A moment bootstrap for the spinless t–V model on the staggered dimer ladder at n = 1/2

Spinless fermions move on an infinite one-dimensional lattice with sites A, B, C and D in each cell. Each cell's bonds, with the far end's cell offset in brackets, are of three types:
  α (strong legs): A–B, D–C(1), with t = 1, V = 3
  β (weak legs): C–D, B–A(1), with t = 0.7, V = 2.1
  γ (rungs): A–C, B–D, with t = 0.5, V = 1.5
Each site has three bonds.

  H = Σ_bonds [−t T_ij + V q_i q_j],

with T_ij = c†_i c_j + h.c. and q_i = n_i − ½. There are n = 1/2 fermions per site, or 2 per cell, and e is the ground-state energy per site. Which families of operators raise the lower bound on e most?

Bounds on e are rounded outwards (lower ones down, upper ones up), and a tiny safety margin can shift even round values. Gaps and percentages come from the rounded bounds.

For any operators O_a, the matrix ⟨O_a† O_b⟩ is positive semidefinite. The expectation values (moments) of a ground state averaged over the symmetries of H, particle–hole included, obey this. So the least energy of all symmetric moments that do, and that have the given density, is a lower bound, which a sum of squares certifies. Sites are named by position, so B1 is site B of cell 1. The equation of motion
  [c(A1), H] = −0.7 c(B0) − c(B1) − 0.5 c(C1) + 2.1 q(B0) c(A1) + 3 q(B1) c(A1) + 1.5 q(C1) c(A1)
suggests which O to try.

Positive density matrices on single bonds, kept throughout, give e ≥ −1.9251. At that optimum the amplitudes g = ⟨c†_i c_j⟩ around a site have Σg² = 3 × 0.500² ≈ 0.750, above Pauli's limit ⟨n⟩(1 − ⟨n⟩) = 0.500 × 0.500 ≈ 0.250. Operators are taken from windows: those of radius 0 to 15, counted in bonds, around the sites A0 B0 C0 D0 A1 B1 C1 D1 hold 8, 12, 16, 20, …, 64 and 68 sites. Taking as O every c_i and c†_i in the largest window gives −1.4114. With windows of radius 0, 1, 2, 3, 5, 8, 12 and 15 this bound is −1.4400, −1.4214, −1.4169, −1.4147, −1.4122, −1.4116, −1.4114 and −1.4114.

Upper bounds come from trial states. Uncorrelated sites, filled at random, have energy 0. A Hartree–Fock state (densities that differ by up to 0.81 on equivalent sites) gives e ≤ −1.0238. A matrix-product state of bond dimension 16 gives e ≤ −1.0282. A gap is the distance from a lower bound to −1.0282, relative to the energy 1.0282 gained over the uncorrelated sites.

Each round now tries every remaining family and keeps the best. One-site operators fill the window of radius 7, and the others that of radius 6, which has 46 bonds. Here a pair i, j is a bond; a triple i, j, k is any three connected sites; l is two bonds from i. Adjoints are included. The 6-site ρ is the density matrix of the sites A0 B0 C0 D0 A1 C1. A ground state also has ⟨[H, O]⟩ = 0, which is tried for number-conserving O of low degree whose equation needs no new moments. Trials above a size limit were skipped. Each entry is the rise of the rounded lower bound, in percent of the distance 0.3832 from −1.4114 to the upper bound, and 0 stands for anything under 0.05.
family | new moments at first | round 1 | round 2 | round 3 | round 4 | round 5
{n_i, c†_i c_j} | 221 | 78.1 | 2.4 | 1.8 | kept | kept
c_i c_j | 88 | 0 | 0 | 0 | 0 | 0
q_i c_j | 310 | 88.2 | kept | kept | kept | kept
q_i q_j | 86 | 0 | 0 | 0 | 0 | not tried
c_i c_j c_k | 187 | 0 | 1.1 | 0.1 | 0.1 | 0.1
c†_i c_l | 273 | 0 | 0 | 0 | 0.3 | kept
c_i c_l | 141 | 0 | 0 | 0 | 0 | 0
q_i c_l | 460 | 0 | not tried | not tried | not tried | not tried
6-site ρ | 132 | 81.5 | 3.5 | kept | kept | kept
⟨[H, O]⟩ = 0 | 0 | no equations | 0.1 | 0.2 | 0.3 | 0.3
Once q_i c_j is in, the gain from c_i c_j c_k grows from 0% to 1.1%. Most of what 6-site ρ offered in round 1 is also supplied by q_i c_j. Most of what {n_i, c†_i c_j} offered in round 1 is also supplied by q_i c_j.

In the ladder each row adds to those above it. The last columns are some uncertified means at one optimum. Sums and limits use their unrounded values.
added | moments | largest matrix | seconds for this solve alone | lower bound | gap | T_ij on α | T_ij on β | q_i q_j on β | T_ij on γ | q_i q_j on γ | Σg² | Pauli's limit
bonds only | 6 | 2 | <0.1 | −1.9251 | 87% | 1.000 | 1.000 | −0.250 | 1.000 | −0.250 | 0.750 | 0.250
c_i | 70 | 68 | <0.1 | −1.4114 | 37% | 0.830 | 0.357 | −0.250 | 0.185 | −0.250 | 0.213 | 0.250
q_i c_j | 380 | 160 | 0.6 | −1.0735 | 4.4% | 0.618 | 0.288 | −0.170 | 0.103 | −0.162 | 0.119 | 0.250
6-site ρ | 490 | 160 | 0.8 | −1.0601 | 3.1% | 0.628 | 0.255 | −0.161 | 0.143 | −0.155 | 0.120 | 0.250
{n_i, c†_i c_j} | 691 | 160 | 1 | −1.0532 | 2.4% | 0.588 | 0.286 | −0.165 | 0.138 | −0.155 | 0.112 | 0.250
c†_i c_l | 1055 | 245 | 5 | −1.0519 | 2.3% | 0.573 | 0.293 | −0.170 | 0.137 | −0.156 | 0.108 | 0.250
⟨[H, O]⟩ = 0 | 1055 | 245 | 5 | −1.0509 | 2.2% | 0.591 | 0.297 | −0.166 | 0.132 | −0.149 | 0.114 | 0.250
all the others at once | 2329 | 291 | 22 | −1.0468 | 1.8% | 0.578 | 0.276 | −0.167 | 0.135 | −0.155 | 0.107 | 0.250

From the bound −1.0509 after round 5, leaving out {n_i, c†_i c_j} costs 0.0084; 6-site ρ costs 0.0067; c_i costs 0.0031; q_i c_j costs 0.0031; c†_i c_l costs 0.0011; ⟨[H, O]⟩ = 0 costs 0.0010.

The gap 0.0186 of the best bound splits among the terms of H by the difference of their uncertified means:
term | coefficient per site | mean in the bound | in the best trial state | part of the gap
T_ij on α bonds | −0.5 | 0.5783 | 0.5311 | 0.0236
q_i q_j on α bonds | 1.5 | −0.2238 | −0.2268 | −0.0045
T_ij on β bonds | −0.35 | 0.2764 | 0.2432 | 0.0116
q_i q_j on β bonds | 1.05 | −0.1669 | −0.1736 | −0.0070
T_ij on γ bonds | −0.25 | 0.1355 | 0.1306 | 0.0012
q_i q_j on γ bonds | 0.75 | −0.1547 | −0.1632 | −0.0064
These approximate parts add up to 0.0185.

Result: −1.0468 ≤ e ≤ −1.0282, a gap of 1.8%.